Weighted clusters for the SU(3) Heisenberg model on a 2/7-depleted square lattice, J = (1, 1, 1, 1)

SU(3) spins, each with three colours, sit on an infinite square lattice with 2/7 of its sites removed. Its 2D cell has five sites (A1, A2, B1, B2, C), and C(−1,0) is C shifted by (−1,0) cells. Each cell's six bonds form four symmetry classes:
class 1, J₁ = 1: A1–B1, A2–B2 (making dimers)
class 2, J₂ = 1: A1–A2 (making dimers)
class 3, J₃ = 1: A1–C, A2–C(−1,0) (making three-site paths)
class 4, J₄ = 1: B1–B2(0,−1) (making dimers)
H = Σ J Pᵢⱼ counts each bond once. Pᵢⱼ swaps two sites' colours. Bound the ground-state energy per site, e.

Bounds are rounded outwards (lower ones down, upper ones up). Unless stated otherwise, gaps and percentages come from the printed numbers.

Let p₁, p₂, p₃, p₄ be the means of ⟨P⟩ over each class. Then e = 0.4 p₁ + 0.2 p₂ + 0.4 p₃ + 0.2 p₄. The contents of Young diagrams with at most three rows show p₁ ≥ −1 on a bond, p₃ ≥ −1 on a bond, p₄ ≥ −1 on a bond and p₁ + p₂ + p₃ ≥ −2 on a three-arm star (A1, A2, B1, C). Multiplying by 0.2, 0.2, 0.2 and 0.2 and summing gives e ≥ −1.0000.

Any state bounds e from above. These repeat a unit along the given cell vectors, perhaps with commuting or disjoint gates on top, so that interval arithmetic can evaluate them on the infinite lattice.
optimized unit | repeated by | e ≤
five unentangled spins | (1,0) (0,1) | 10⁻⁶
one 9-site and one 6-site cluster | (2,1) (1,−1) | −0.5742
one 9-site and one 6-site cluster joined by four 3-site gates | (1,3) (1,0) | −0.6445

For Anderson's cluster bound, spread one cell's total couplings, 2 for p₁, 1 for p₂, 2 for p₃ and 1 for p₄, over the matching terms in a cluster, to make an operator W. Averaged over its symmetry copies, ⟨W⟩ = 5e in the ground state, so e ≥ λ/5 for its lowest eigenvalue λ. The weights can be tuned, and other terms added with weights that cancel over equivalent places, since neither changes that average. These are four of 28 clusters tried with tuned weights, each the best trade-off of bound and simplicity in its size range, except III, picked as a weaker contrast:
I, A1 with its three neighbours and three further sites: A1, A2, B1, C, B2(0,−1), A2(1,0), A2(0,−1)
II, B1 with its two neighbours and six further sites: B1, A1, B2(0,−1), A2(0,−1), C, A2, A1(0,−1), A2(1,0), C(−1,−1)
III, C with its two neighbours and six further sites: C, A1, A2(1,0), A2, A1(1,0), B1, B2(1,0), B2(0,−1), B1(1,1)
IV, C with its two neighbours and eight further sites: C, A1, A2(1,0), A2, A1(1,0), B1, B2(1,0), B2(0,−1), B1(1,1), B2, B1(1,0)

The table has certified lower bounds on e, with the number of free weights in brackets. The gap is from a row's best bound to the best trial state's energy, relative to 1.0445, that state's depth below the infinite-temperature energy 0.4.
cluster | sites | bonds by class | equal weights | tuned weights | added pair terms | added three-site terms | gap | seconds
I | 7 | 2+1+2+1 | −0.8785 | −0.7805 (2) | −0.7784 (3) | −0.7772 (5) | 13% | 0.2
II | 9 | 2+2+3+1 | −0.7853 | −0.7581 (4) | −0.7530 (13) | −0.7524 (41) | 10% | 2
III | 9 | 2+2+2+2 | −0.7633 | none free | none free | none free | 11% | <0.1
IV | 11 | 4+2+2+2 | −0.8130 | −0.7544 (1) | −0.7543 (2) | not run | 11% | 4
On II, tuned weights close 19% of the gap from −0.7853, added pair terms 3.6% and added three-site terms 0.43%.

Number the sites of II from 1 to 9. Each row's terms share its weight evenly.
for | terms | equal weight | mean in a ground state of that W | tuned weight
p₁ | 1–2 | 1 | −0.718 | 1.28
p₁ | 3–4 | 1 | −0.449 | 0.72
p₂ | 2–6 | 0.5 | −0.492 | 0.73
p₂ | 4–7 | 0.5 | −0.599 | 0.27
p₃ | 2–5 | 2/3 | −0.352 | 1.22
p₃ | 4–9 | 2/3 | −0.868 | 0.35
p₃ | 5–8 | 2/3 | −0.931 | 0.43
p₄ | 1–3 | 1 | −0.780 | 1
Equal weights let p₃ be −0.931 on 5–8 but −0.352 on the equivalent 2–5. Tuning gives these two terms the weights 0.43 and 1.2, and both means become −0.701 in a mixture of the tuned W's lowest states. For the Young diagrams [4,3,2], [5,2,2], [3,3,3], [5,3,1], [4,4,1], W's lowest levels are −3.7904, −3.7749, −3.7019, −3.3631, −3.2797, and no other sector goes below the least of them. With these rounded weights, interval Cholesky factorization proves W ≥ −3.7905, so e ≥ −0.7581.

That optimum still tells apart operators that the lattice makes equivalent. Added terms equalize the sets (a), (b) and (c) in turn, each the best of up to four tried, using three of the nine further free weights.
set | added terms | mean just before its turn | weight
(a) | P on 5–6 | 0.023 | 0.038
(a) | P on 7–9 | −0.923 | −0.038
(b) | P on 1–4 | 0.055 | −0.06
(b) | P on 2–3 | 0.111 | 0.06
(c) | P on 2–7 | 0.218 | 0.04
(c) | P on 4–6 | 0.156 | −0.04
The eight earlier weights are now 1.234, 0.766, 0.664, 0.336, 1.136, 0.435, 0.429, 1. With this rounding, W ≥ −3.7679, so e ≥ −0.7536, a gain of 0.0045. With unrounded weights, the three steps bring 88%, 6% and 5% of the gain (99% in all, owing to rounding). The table's −0.7530 comes from a separate certificate, with all 13 free weights tuned to seven decimals.

The best lower bound is the table's entry for II with added three-site terms, whose certificate isn't printed. So −0.7524 ≤ e ≤ −0.6445, which is 0.6445 to 0.7524 below the unentangled state's 0. Diagonalizing 10 sites with periods (1,1) (1,−1) gives an uncertified −0.6915.
uncertified mean | optimum of cluster II | best trial state | difference × coefficient in e
p₁ | −0.5883 | −0.5216 | 0.0267
p₂ | −0.4438 | −0.1686 | 0.0550
p₃ | −0.6868 | −0.6246 | 0.0249
p₄ | −0.7674 | −0.7618 | 0.0011
The last column adds up to 0.1077, which differs from cluster II's gap of 0.1079 owing to rounding.

Retuning cluster II, without added terms, at other values of J₂ gives these bounds, beside its uncertified means:
J₂ | e ≥ | p₁ | p₂ | p₃ | p₄
0.25 | −0.7307 | −0.74 | 0.15 | −0.77 | −0.68
0.5 | −0.7285 | −0.70 | −0.07 | −0.75 | −0.71
0.75 | −0.7379 | −0.63 | −0.30 | −0.73 | −0.75
1.25 | −0.7866 | −0.49 | −0.63 | −0.67 | −0.81
1.5 | −0.8214 | −0.44 | −0.78 | −0.63 | −0.81
2 | −0.9110 | −0.37 | −0.95 | −0.56 | −0.78
Used as a trial state at another J₂, the original ground state has energy e + (0.2 p₂)(J₂ − 1), which can't be below that row's bound. Since e ≤ −0.6445, J₂ = 0.25 gives p₂ ≤ (−0.7307 + 0.6445)/(−0.15) ≤ 0.575.